Boundary terms in a cluster bound for the spinless model with two repulsions on the trimerized chain at n = 2/9

Spinless fermions move on an infinite one-dimensional lattice with sites A, B and C in each cell. Each cell's bonds, with the far end's cell offset in brackets, are of four types:
  α (in trimers): A–B, B–C, with t = 1, V = 6
  β (between trimers): C–A(1), with t = 0.5, V = 3
  γ (farther pairs): A–C, with t = 0, V = 1.5
  δ (farther pairs): B–A(1), C–B(1), with t = 0, V = 1.5
Each site has four bonds.

  H = Σ_bonds [−t T_ij + V n_i n_j],

with T_ij = c†_i c_j + h.c. and n_i = c†_i c_i. There are n = 2/9 fermions per site, or 2/3 per cell, and e is the ground-state energy per site.

Take the cluster B0 C0 A1 B1 C1 A2, with sites numbered 1 to 6 in that order. Sites are named by position, so B1 is site B of cell 1. Which equalities between the means of equivalent operators raise its lower bound on e most, starting from equal weights?

Bounds are rounded outwards (lower ones down, upper ones up). Gaps and percentages come from the printed numbers.

Averaging a ground state over the lattice's symmetries keeps its energy and gives equivalent terms equal means. The equivalent sites are A ~ C. So if a cluster operator h has the same total coefficient, for each type of term, as one cell of H − μ Σ n_i, then 3e − (2/3)μ = ⟨h⟩, which is at least the lowest level λ of h over all sectors of particle number. Each bound has its own best μ, and a cluster's means refer to a mixture of the lowest states of h with the right density. The cluster has the bonds α 12 34 45, β 23 56, γ 35, δ 13 24 46. Equal weights give
  h = −(2/3)(T_12 + T_34 + T_45) − 0.25(T_23 + T_56) + 4(n_1 n_2 + n_3 n_4 + n_4 n_5) + 1.5(n_2 n_3 + n_3 n_5 + n_5 n_6) + (n_1 n_3 + n_2 n_4 + n_4 n_6) − μ[0.5(n_1 + n_2 + n_3 + n_4 + n_5 + n_6)],
and e ≥ −0.3680 at μ ≈ −0.69. The largest sector has 20 states. Some of the means that should agree are (uncertified)
  T_12 0.364, T_34 0.527, T_45 0.697;
  T_23 0.185, T_56 0.210;
  n_1 n_3 0.011, n_2 n_4 0.034, n_4 n_6 0.0001;
  n_2 0.161, n_3 0.185, n_5 0.318, n_6 0.037;
  n_1 0.222, n_4 0.410.

Upper bounds come from trial states. Uncorrelated sites, filled at random, have energy 26/81. A Hartree–Fock state in a tripled cell (densities that differ by up to 0.41 on equivalent sites) gives e ≤ −0.3051. A matrix-product state of bond dimension 16 gives e ≤ −0.3176. A gap is the distance from a lower bound to −0.3176, relative to the energy 26/81 + 0.3176 ≈ 0.6386 gained over the uncorrelated sites.

If operators F and G are equivalent in the lattice, a multiple of F − G may be added to h, and the best one forces ⟨F⟩ = ⟨G⟩. For the five types of operator whose means disagree most, among simple ones on up to three orbitals, imposing just the most violated relation gives
  T_45 − T_12, with mean 0.333: e ≥ −0.3602;
  n_5 − n_6, with mean 0.281: e ≥ −0.3484;
  n_4 − n_1, with mean 0.188: e ≥ −0.3608;
  n_2 T_45 − n_6 T_34, with mean 0.099: e ≥ −0.3533;
  T_46 − T_13, with mean 0.077: e ≥ −0.3674.
Each step below makes such trials and keeps the best, reoptimizing all coefficients. An arrow is a translation, and ~ another symmetry.
step | F | G | their sites | ⟨F⟩, ⟨G⟩ before | both after | lower bound | its rise as a share of the starting gap
1 | n_5 | n_6 | C1 ~ A2 | 0.318, 0.037 | 0.176 | −0.3484 | 39%
2 | n_4 | n_1 | B1 → B0 | 0.358, 0.208 | 0.278 | −0.3448 | 7.1%
3 | n_2 T_46 | n_6 T_24 | C0 B1 A2 ~ A2 C0 B1 | 0.070, 0.017 | 0.047 | −0.3419 | 5.8%
4 | T_12 | T_45 | B0 C0 → B1 C1 | 0.471, 0.405 | 0.434 | −0.3409 | 2.0%
5 | n_2 T_56 | n_6 T_23 | C0 C1 A2 ~ A2 C0 A1 | 0.087, 0.066 | 0.080 | −0.3405 | 0.8%
6 | T_13 | T_46 | B0 A1 → B1 A2 | 0.340, 0.288 | 0.320 | −0.3399 | 1.2%
7 | T_23 | T_56 | C0 A1 → C1 A2 | 0.348, 0.322 | 0.338 | −0.3396 | 0.6%
8 | n_2 T_36 | n_6 T_25 | C0 A1 A2 ~ A2 C0 C1 | 0.022, 0.010 | 0.016 | −0.3393 | 0.6%
9 | T_25 | T_36 | C0 C1 ~ A1 A2 | 0.215, 0.190 | 0.203 | −0.3391 | 0.4%
10 | n_3 | n_2 | A1 ~ C0 | 0.198, 0.194 | 0.195 | −0.3391 | 0%
11 | n_4 T_13 | n_1 T_24 | B1 B0 A1 ~ B0 C0 B1 | 0.003, −0.0005 | 0.001 | −0.3390 | 0.2%

At step 3 the largest mismatch, 0.092 between T_12 and T_45, would have gained 0.0017, against 0.0029 for the one kept. Steps 3, 5, 6, 8, 9 and 11 bring in operators that h did not contain. Rounded to three decimals, the final certificate, at μ = −0.821, adds to h
  0.177(n_5 − n_6) + 0.169(n_4 − n_1) + 0.287(n_2 T_46 − n_6 T_24) + 0.019(T_12 − T_45) + 0.318(n_2 T_56 − n_6 T_23) − 0.006(T_13 − T_46) + 0.027(T_23 − T_56) + 0.241(n_2 T_36 − n_6 T_25) + 0.112(T_25 − T_36) + 0.111(n_3 − n_2) + 0.086(n_4 T_13 − n_1 T_24).
With 0, 1, 2, … fermions the lowest levels are about 0.00, −0.470, −0.471, 0.70, 4.67, 11.04, 21.96. The proved minimum gives e ≥ [−0.4708 − 0.821 × 2/3]/3 ≥ −0.3394. A separate certificate, not shown, has less rounded coefficients, and its own minimum over all particle numbers gives −0.3390.

Optimizing the weights of H's terms imposes 12 relations and gives −0.3406. Whole families add to that:
family | more relations | lower bound | share of that gap closed
+ n_i n_j | 1 | −0.3390 | 7.0%
+ n_k T_ij | 20 | −0.3390 | 7.0%
+ T_ij | 3 | −0.3392 | 6.1%
+ the families on up to two orbitals together | 4 | −0.3390 | 7.0%
+ the families on up to three orbitals together | 30 | −0.3389 | 7.4%
The single families' largest mismatches at the optimized weights are n_2 n_5 0.030 against n_3 n_6 0.019; n_2 T_56 0.091 against n_6 T_23 0.072; T_25 0.209 against T_36 0.175.
The family n_k n_i n_j, with six relations, gains next to nothing alone and has no row. The last row took <0.1 s from a warm start, and the eleven chosen relations reach 99.7% of its gain over their starting point.

The gap 0.0213 of the best bound splits among the terms of H by the difference of their uncertified means:
term | coefficient per site | mean in the bound | in the best trial state | part of the gap
T_ij on α bonds | −2/3 | 0.43879 | 0.42769 | 0.0074
n_i n_j on α bonds | 4 | 0.00002 | 0.00013 | 0.0004
T_ij on β bonds | −1/6 | 0.33983 | 0.29372 | 0.0077
n_i n_j on β bonds | 1 | 0.00111 | 0.00163 | 0.0005
n_i n_j on γ bonds | 0.5 | 0.00104 | 0.00204 | 0.0005
n_i n_j on δ bonds | 1 | 0.00863 | 0.01324 | 0.0046
These approximate parts add up to 0.0211.

Result: −0.3389 ≤ e ≤ −0.3176, a gap of 3.3%. The lower bound comes from adding the families on up to three orbitals together, by a separate certificate that is not shown. The best mean-field energy found, −0.3051, is too high by 0.0125 to 0.0338.